Pairing of 4 active electrons in levels of a ring: quasi-spin bounds

Above six frozen levels, the model keeps three levels (m=±6, m=±7, m=±8) at ε = 0, 13, 28 (in model units), with room for Ω = 2, 2, 2 time-reversed pairs. All 4 electrons are paired (seniority 0). With p_j pairs in level j, and S₊ = Σ S_j₊ creating a pair in any state,
H = 26 p₂ + 56 p₃ − G S₊S₋, G = 10.
Bound the lowest energy E in this sector.

Bounds are rounded outwards (lower ones down, upper ones up), and the terms that go into them to the safe side. Gaps come from the printed numbers, unless stated otherwise.

The levels are quasi-spins 1, 1, 1, with S_j₊S_j₋ = p_j(Ω_j − p_j + 1). The Fermi sea p = (2, 0, 0) gives E ≤ 0 − 10·(2·1) = −20. The total quasi-spin is ≤ 3, so its Casimir gives S₊S₋ ≤ 2·5 = 10 and E ≥ 0 − 10·10 = −100. The state φ that attains 10 fills each level to 1/3, and has energy (1/3)·164 − 100 ≤ −45.3.

Cooper pairs as bosons. Since p_j ≥ S_j₊S_j₋/Ω_j, Cauchy–Schwarz shows that each pair has at least the energy z, for any z < 0 with G Σ Ω_j/(2ε_j − z) ≤ 1. At z = −40.6 that sum is 10·(2/40.6 + 2/66.6 + 2/96.6) < 1, so E ≥ 2·(−40.6) ≥ −81.2.

Schur complement. The state φ draws 2 of 6 places without replacement, so its energy variance is (2·4/5)·[7624/6 − (164/6)²] ≤ 837.69. Orthogonal to φ the quasi-spin is ≤ 2, so S₊S₋ ≤ 1·4 and H ≥ 0 − 10·4 = −40. With φ's energy rounded down, the lower root of (−45.34 − E)(−40 − E) = 837.69 gives E ≥ −71.8.

Two-level pieces. Write H as a sum of two pieces, each with one step of the spectrum and a share of G, so that E is at least the sum of their minima. With q pairs above level k, a piece is tridiagonal in q, for two quasi-spins that Perron–Frobenius makes maximal.
k | piece | quasi-spins | q | lowest ≥
1 | 26 q − 5.8 S₊S₋ | 1, 2 | 0 to 2 | −31.03
2 | 30 q − 4.2 S₊S₋ | 2, 1 | 0 to 2 | −31.35
Piece 1 has diagonal (−11.6, −8.8, 17.2) and off-diagonal −5.8·(√8, √12). Shifted by 31.03, its pivots are 19.4, 8.38, 0.054 > 0.
Piece 2 has diagonal (−25.2, 4.8, 51.6) and off-diagonal −4.2·(√12, √8). Shifted by 31.35, its pivots are 6.15, 1.73, 1.4 > 0.
Summing both, E ≥ −62.38.

Barta. No off-diagonal element of H is positive, so E is at least the least local energy Hψ/ψ of any ψ > 0. With the amplitude Π x_j^p_j on each placement of the 2 pairs, Hψ/ψ = Σ 2ε_j p_j − G[2 + (Σ p_j/x_j)(Σ (Ω_j − p_j) x_j)]. For x = 1, 0.61, 0.42, the five lowest of the 6 fillings p and the highest are
(0, 0, 2): 112 − 10·(2 + 4.762·3.22) ≥ −61.34
(2, 0, 0): 0 − 10·(2 + 2·2.06) ≥ −61.20
(0, 2, 0): 52 − 10·(2 + 3.2787·2.84) ≥ −61.12
(0, 1, 1): 82 − 10·(2 + 4.0203·3.03) ≥ −59.82
(1, 1, 0): 26 − 10·(2 + 2.6394·2.45) ≥ −58.67
(1, 0, 1): 56 − 10·(2 + 3.381·2.64) ≥ −53.26
So E ≥ −61.34.

The projected BCS state (S₁₊ + 0.61 S₂₊ + 0.4 S₃₊)²|0⟩/2! has a squared norm of about 3.53, the t² coefficient of (1 + t)² (1 + 0.3721 t)² (1 + 0.16 t)². It has ⟨p⟩ ≈ 1.17, 0.567, 0.263 and, from unrounded values, Σ 2ε_j⟨p_j⟩ ≤ 29.4945 and ⟨S₊S₋⟩ ≥ 8.80525, so E ≤ 29.4945 − 10·8.80525 ≤ −58.558. Barta's least and greatest local energies Hψ/ψ for a converged ψ > 0 (6 components, 10 ms) give −58.606 ≤ E ≤ −58.605, with ⟨p⟩ ≈ 1.18, 0.562, 0.259. That upper bound is a gain of 38.605 on the sea, of which this projected state misses 0.12%.

The column G = 10 gives the gap from each lower bound above to −58.605, as a share of that gain. The other two use their own gains, and retuned, unrounded bounds.
method | G = 2.5 | G = 10 | G = 40 | time
Casimir | 957% | 107% | 19% | <1 ms
bosons | 65% | 59% | 13% | 40 ms
Schur | 971% | 34% | 0.35% | <1 ms
two-level pieces | 53% | 9.8% | 0.43% | 10 ms
Barta | 61% | 7.1% | 0.31% | 10 ms